Bounds on the spin states of a ligand-bridged chain of ions of spin 1/2, 3/2 and 1/2

The cluster has seven orbitals and nine electrons, with model parameters in eV:
- ions A and C: orbital d₁ at ε = −6; U = 8
- ligands L and M: orbital p at ε = −4; U = 4
- ion B: orbitals d₁, d₂ and d₃ at ε = −18; U = 8, J = 1
Each atom has Σ εᵢnᵢ + U Σ nᵢ↑nᵢ↓, plus Kanamori's (U − 5J/2)nᵢnⱼ − 2J Sᵢ·Sⱼ + J(c†ᵢ↑c†ᵢ↓cⱼ↓cⱼ↑ + h.c.) for each pair of its orbitals. The hopping −t Σσ (c†ᵢσ cⱼσ + h.c.) has t = 1.5 for A(d₁)–L(p), B(d₁)–L(p), B(d₁)–M(p) and C(d₁)–M(p).

E(S) is this finite model's lowest energy with total spin S, measured from −59 eV, the rounded minimum without hopping. Which spin is lowest, and how much of the Hilbert space does a proof need?

Bounds are rounded outwards (lower ones down, upper ones up, after a tiny safety margin that can shift even round values). Differences and percentages come from the printed numbers.

Write n(s) for an atom with n electrons and spin s. The atomic multiplets used below are
- A and C: 0(0) at 0; 1(1/2) at −6; 2(0) at −4
- L and M: 0(0) at 0; 1(1/2) at −4; 2(0) at −4
- B: 2(1) at −31; 3(3/2) at −39; 3(1/2) at −36; 4(1) at −37; 4(0) at −35

Sort the states of spin S into classes by the multiplet on each atom, merging classes that differ by a symmetry of the bond pattern. If a state's parts have lengths xₖ, then ⟨H⟩ ≥ Σ fₖxₖ² − 2Σ τₖₗxₖxₗ, where fₖ is class k's atomic energy and τₖₗ, for l < k, is the norm of the hopping between two classes. So this comparison matrix's lowest eigenvalue bounds E(S) from below. H also conserves the parity of the electron count in each of {A(d₁), L(p), B(d₁), M(p), C(d₁)}, B(d₂) and B(d₃), so each parity sector can have its own matrix, and E(S) is at least the least of their bounds. Numerically a lowest state lies in (odd, odd, odd) for S = 1/2, 3/2 and 5/2. There the matrix has 30 classes for S = 1/2, 22 classes for S = 3/2 and six classes for S = 5/2, of which the table lists the main ones.

class | A L B M C | f | τ to earlier rows, S = 1/2 | τ to earlier rows, S = 3/2 | τ to earlier rows, S = 5/2 | x² at the bound, S = 1/2 | true weight
1 | 1(1/2) 2(0) 3(3/2) 2(0) 1(1/2) | 0 | – | – | – | 0.257 | 0.393
2 | 1(1/2) 2(0) 4(1) 1(1/2) 1(1/2) | 2 | 2.12 to 1 | 2.12 to 1 | 2.12 to 1 | 0.215 | 0.180
3 | 2(0) 1(1/2) 3(3/2) 2(0) 1(1/2) | 2 | 2.12 to 1 | 2.12 to 1 | 2.12 to 1 | 0.175 | 0.253
4 | 2(0) 2(0) 3(3/2) 1(1/2) 1(1/2) | 2 | – | – | – | 0.015 | 0.004
5 | 1(1/2) 2(0) 3(1/2) 2(0) 1(1/2) | 3 | 2.12 to 2 | 2.12 to 2 | no such state | 0.060 | 0.001
6 | 1(1/2) 2(0) 4(0) 1(1/2) 1(1/2) | 4 | 2.12 to 5 | 2.12 to 5 | no such state | 0.010 | <10⁻⁵
7 | 2(0) 1(1/2) 3(3/2) 1(1/2) 2(0) | 4 | 2.12 to 3 | 2.12 to 3 | 2.12 to 3 | 0.027 | 0.040
8 | 2(0) 1(1/2) 4(1) 1(1/2) 1(1/2) | 4 | 1.50 to 2, 1.50 to 3, 1.50 to 4 | 1.50 to 2, 1.50 to 3, 1.50 to 4 | 1.50 to 2, 1.50 to 3, 1.50 to 4 | 0.093 | 0.063
9 | 2(0) 1(1/2) 3(1/2) 2(0) 1(1/2) | 5 | 2.12 to 5, 1.50 to 8 | 2.12 to 5, 1.50 to 8 | no such state | 0.043 | 0.003
10 | 2(0) 2(0) 3(1/2) 1(1/2) 1(1/2) | 5 | 1.50 to 8 | 1.50 to 8 | no such state | 0.013 | 0.005
11 | 1(1/2) 2(0) 4(1) 2(0) 0(0) | 8 | 2.12 to 2 | 2.12 to 2 | no such state | 0.009 | 0.006
12 | 2(0) 0(0) 4(1) 2(0) 1(1/2) | 8 | 2.12 to 2, 1.73 to 3, 1.22 to 9 | 2.12 to 2, 1.73 to 3, 1.22 to 9 | no such state | 0.033 | 0.029
13 | 2(0) 1(1/2) 4(1) 0(0) 2(0) | 10 | 2.45 to 7, 2.12 to 8, 1.50 to 12 | 1.94 to 7, 2.12 to 8, 1.50 to 12 | no such state | 0.012 | 0.009
14 | 2(0) 2(0) 2(1) 2(0) 1(1/2) | 10 | 1.73 to 3, 1.73 to 4, 1.22 to 9, 1.22 to 10 | 1.73 to 3, 1.73 to 4, 1.22 to 9, 1.22 to 10 | no such state | 0.011 | 0.008
the rest | … | … | … | … | … | 0.027 | 0.006

With their entries unrounded, the whole matrices' lowest eigenvalues are at least −3.686, −3.610 and −2.587. Next, keep all states below a cut in f. Alone they give an upper bound. Keeping their coupling to the rest, whose own block is replaced by floors from its comparison matrix, gives a lower bound. For S = 1/2 the cuts keep 1, 23, 118, 219 and 435 of 490 states. The last row is a verified diagonalization, and the others took 1.8 s in all.

method | E(1/2) | E(3/2) | E(5/2)
classes by charge alone | ≥ −4.401 | ≥ −4.337 | ≥ −2.656
classes by multiplet | ≥ −4.517 | ≥ −4.240 | ≥ −2.656
classes by multiplet and parity | ≥ −3.686 | ≥ −3.610 | ≥ −2.587
cut at 1 eV | [−3.686, 0.001] | [−3.610, 0.001] | [−2.587, 0.001]
cut at 3 eV | [−3.686, −2.162] | [−3.610, −2.162] | [−2.587, −2.162]
cut at 6 eV | [−3.686, −2.578] | [−3.199, −2.583] | [−2.587, −2.586]
cut at 10 eV | [−3.178, −2.884] | [−2.983, −2.794] | [−2.587, −2.586]
cut at 16 eV | [−3.115, −3.114] | [−2.983, −2.982] | [−2.587, −2.586]
all states | [−3.1147, −3.1146] | [−2.9822, −2.9821] | [−2.5867, −2.5866]

For S = 1/2 the multiplet bound in the sector shown misses the last row's upper end by 0.5714 eV, or 18% of |E(1/2)|, which measures the gain from hopping. Making the true state's couplings between classes all negative changes nothing, so the slack comes from its parts not attaining the norms and floors. Finer classes needn't help: for S = 1/2, splitting the charge classes by multiplet lowers the bound. The ground state is a doublet, and the quartet is 132.4 to 132.6 meV higher. Given its upper bound, the rows down to the cut at 10 eV already exclude the other spins shown.

With every hopping scaled, the bound by multiplet and parity and a numerical eigenvector give these brackets.

factor | E(1/2) | E(3/2) | E(5/2) | width/|E(1/2)|
0.25 | [−0.2757, −0.2680] | [−0.276, −0.265] | [−0.26043, −0.26042] | 2.9%
0.5 | [−1.052, −0.967] | [−1.049, −0.939] | [−0.88936, −0.88935] | 8.8%
1.5 | [−7.112, −5.800] | [−6.809, −5.608] | [−4.48559, −4.48558] | 23%
2 | [−10.876, −8.753] | [−10.241, −8.559] | [−6.45379, −6.45378] | 24%